Temple and Schur bounds for Cu₂Fe₂ as a butterfly

Sites 1, 2 are Cu²⁺ (s = 1/2); sites 3, 4 are Fe³⁺ (s = 5/2). H = Σ J Sᵢ·Sⱼ over 5 bonds (model values, cm⁻¹):
J = 80 on 1–3
J = 60 on 2–3, 2–4
J = 40 on 1–2, 1–4
Bound E(S), the lowest energy of total spin S, and find the ground state's spin.

Bounds are rounded outwards (lower ones down, upper ones up), and the squared elements w and the terms of Schur's sum are rounded up. Errors and differences come from the printed numbers.

With S(…) summing spins, H is H₀ = 40 S₁·S₂ + 60 S(1,2)·S(3,4) plus V = 20 S₁·S₃ − 20 S₁·S₄. If S(1,2) and S(3,4) have spins a and b, H₀ has Kambe's levels ε = −10 a(a+1) − 30 b(b+1) + 30 S(S+1) − 30. Piece by piece,
  20 S₁·S₃ ≥ −20×(1/2)×(5/2 + 1) = −35
  −20 S₁·S₄ ≥ −20×(1/2)×(5/2) = −25
So V ≥ −35 − 25 = −60.

By Weyl, a sector's nth level is at least its nth ε − 60; ρ is this bound for n = 2. Its first Kambe state has ⟨H⟩ = η ≥ E, where each bond of V adds J × projection factors × the dot product of the groups it joins. V's squared elements w to other states follow from 6j symbols, and only nonzero ones are listed. Temple gives E ≥ η − Σw/(ρ − η) if η < ρ. The Schur complement gives E ≥ L if L < ρ and Σ w/(ε − 60 − L) ≤ η − L.

S = 4, 4 multiplets: (a, b) = (1, 5) at ε = −350, (1, 4) at −50, (0, 4) at −30, (1, 3) at 190.
  η = −350 + 20×(1/2)×(1/2)×(−6) − 20×(1/2)×(1/2)×(−6) = −350, and ρ = −110.
  To (1, 4) at −50: w = (20 + 20)²×11/36 < 488.9
  To (0, 4) at −30: w = (20 + 20)²×55/144 < 611.2
  Temple: E ≥ −350 − 1100.1/240 ≥ −354.59.
  Schur: L = −354.32 works, as 488.9/244.32 + 611.2/264.32 ≤ 2.002 + 2.313 = 4.315 ≤ 4.32.

S = 3, 4 multiplets: (a, b) = (1, 4) at ε = −290, (1, 3) at −50, (0, 3) at −30, (1, 2) at 130.
  η = −290 + 20×(1/2)×(1/2)×(−5) − 20×(1/2)×(1/2)×(−5) = −290, and ρ = −110.
  To (1, 3) at −50: w = (20 + 20)²×15/28 < 857.2
  To (0, 3) at −30: w = (20 + 20)²×5/7 < 1143
  Temple: E ≥ −290 − 2000.2/180 ≥ −301.12.
  Schur: L = −299.96 works, as 857.2/189.96 + 1143/209.96 ≤ 4.513 + 5.444 = 9.957 ≤ 9.96.

S = 2, 4 multiplets: (a, b) = (1, 3) at ε = −230, (1, 2) at −50, (0, 2) at −30, (1, 1) at 70.
  η = −230 + 20×(1/2)×(1/2)×(−4) − 20×(1/2)×(1/2)×(−4) = −230, and ρ = −110.
  To (1, 2) at −50: w = (20 + 20)²×27/40 = 1080
  To (0, 2) at −30: w = (20 + 20)²×81/80 = 1620
  Temple: E ≥ −230 − 2700/120 ≥ −252.50.
  Schur: L = −248.08 works, as 1080/138.08 + 1620/158.08 ≤ 7.822 + 10.248 = 18.07 ≤ 18.08.

Diagonalization certifies −353.5000 ≤ E(4) ≤ −353.4999. Errors from that upper end, relative to η − E ≈ −350 + 353.4999 = 3.4999, with Schur and Ritz keeping the lowest Kambe states exactly:
  Weyl: ≥ −410 (1614%)
  Temple: ≥ −354.59 (31%)
  1 state: ≥ −354.32 (23%), ≤ −350 (100%)
  2 states: ≥ −353.94 (13%), ≤ −351.62 (54%)
  3 states: ≥ −353.5000 (<0.01%), ≤ −353.4998 (<0.01%)

For other spins Weyl gives E(1) ≥ −230 from (1, 2), E(0) ≥ −170 from (1, 1), E(5) ≥ −110 from (1, 5), and no less for the rest. So S = 4 is lowest, by between −299.96 + 353.4999 = 53.5399 and −290 + 353.5 = 63.5 cm⁻¹.